A particle in a wavy disc with the harmonics 2 and 6

A hard wall follows (1.5ρ cos t, ρ sin t), with ρ = 1 + 0.2 cos 2t − 0.05 cos 6t. Bound the lowest eigenvalue λ of the continuum −∇² inside.

Bounds, including those on the sums u and v, are rounded outwards (lower ones down, upper ones up). Percentages come from the printed bounds.

The area is 1.531875π, so Faber–Krahn gives λ ≥ 3.775. In polar coordinates, these two sums solve −∇²ψ = k²ψ exactly, for k = 2.14 and 2.35:

u = J₀(2.14r) + 1.1 J₂(2.14r) cos 2θ + 0.75 J₄(2.14r) cos 4θ − 6.2 J₆(2.14r) cos 6θ
v = J₀(2.35r) + 1.1 J₂(2.35r) cos 2θ + 0.31 J₄(2.35r) cos 4θ − 1.8 J₆(2.35r) cos 6θ

Along the part of the wall that symmetry doesn't repeat, with each term rounded to four decimals and left out if that gives zero:

t | r, θ | u on the wall | v on the wall
0° | 1.725, 0.0° | −0.3988 + 0.4728 + 0.1755 − 0.2060 = 0.0435 | −0.3931 + 0.3855 + 0.0896 − 0.0941 = −0.0121
7.5° | 1.729, 5.0° | −0.3992 + 0.4642 + 0.1656 − 0.1800 = 0.0506 | −0.3923 + 0.3773 + 0.0845 − 0.0822 = −0.0127
15° | 1.727, 10.1° | −0.3990 + 0.4429 + 0.1337 − 0.1011 = 0.0765 | −0.3927 + 0.3606 + 0.0683 − 0.0462 = −0.0100
22.5° | 1.692, 15.4° | −0.3936 + 0.4170 + 0.0792 + 0.0086 = 0.1112 | −0.3986 + 0.3494 + 0.0407 + 0.0039 = −0.0046
30° | 1.601, 21.1° | −0.3687 + 0.3813 + 0.0146 + 0.0837 = 0.1109 | −0.4018 + 0.3402 + 0.0077 + 0.0389 = −0.0150
37.5° | 1.453, 27.1° | −0.2950 + 0.3129 − 0.0347 + 0.0815 = 0.0647 | −0.3669 + 0.3014 − 0.0187 + 0.0385 = −0.0457
45° | 1.275, 33.7° | −0.1547 + 0.1997 − 0.0519 + 0.0392 = 0.0323 | −0.2586 + 0.2056 − 0.0287 + 0.0189 = −0.0628
52.5° | 1.104, 41.0° | 0.0218 + 0.0653 − 0.0440 + 0.0078 = 0.0509 | −0.0945 + 0.0704 − 0.0249 + 0.0038 = −0.0452
60° | 0.974, 49.1° | 0.1758 − 0.0583 − 0.0283 − 0.0039 = 0.0853 | 0.0618 − 0.0647 − 0.0162 − 0.0019 = −0.0210
67.5° | 0.895, 58.1° | 0.2724 − 0.1626 − 0.0133 − 0.0057 = 0.0908 | 0.1642 − 0.1830 − 0.0077 − 0.0028 = −0.0293
75° | 0.861, 68.1° | 0.3156 − 0.2511 + 0.0008 − 0.0031 = 0.0622 | 0.2108 − 0.2842 + 0.0005 − 0.0015 = −0.0744
82.5° | 0.851, 78.8° | 0.3276 − 0.3167 + 0.0129 + 0.0017 = 0.0255 | 0.2239 − 0.3590 + 0.0075 + 0.0008 = −0.1268
90° | 0.850, 90.0° | 0.3289 − 0.3418 + 0.0181 + 0.0043 = 0.0095 | 0.2253 − 0.3875 + 0.0105 + 0.0021 = −0.1496

A fine grid with a bound on the second derivative proves u ≥ 0.0094 and v ≤ −0.0044 on the whole wall. As v(0) = 1, a nodal domain of v lies inside, so λ ≤ 2.35² = 5.5225. If u were negative somewhere inside, that nodal domain would have the level 2.14², and so by Faber–Krahn an area of at least 1.262π. For r ≤ 0.55, |Jₘ(x)| ≤ (x/2)ᵐ/m! gives u ≥ J₀(1.177) − 0.195 > 0. The remaining area 1.229375π is too small. So u is positive, and by Barta λ ≥ 2.14² = 4.5796. Linear programs for the coefficients, which must leave a margin for the gaps in the grid, give:

highest order | lower | upper | gap/upper | time
0 | 1.93 | none found | – | 0.1 s
2 | 4.57 | 5.50 | 17% | 0.5 s
4 | 4.58 | 5.50 | 17% | 0.5 s
8 | 4.86 | 5.28 | 8.0% | 0.7 s
14 | 5.020 | 5.100 | 1.6% | 1.0 s
22 | 5.023 | 5.097 | 1.5% | 1.4 s
34 | 5.023 | 5.096 | 1.4% | 2.0 s

The best lower bound, 5.023, beats Faber–Krahn by 33%.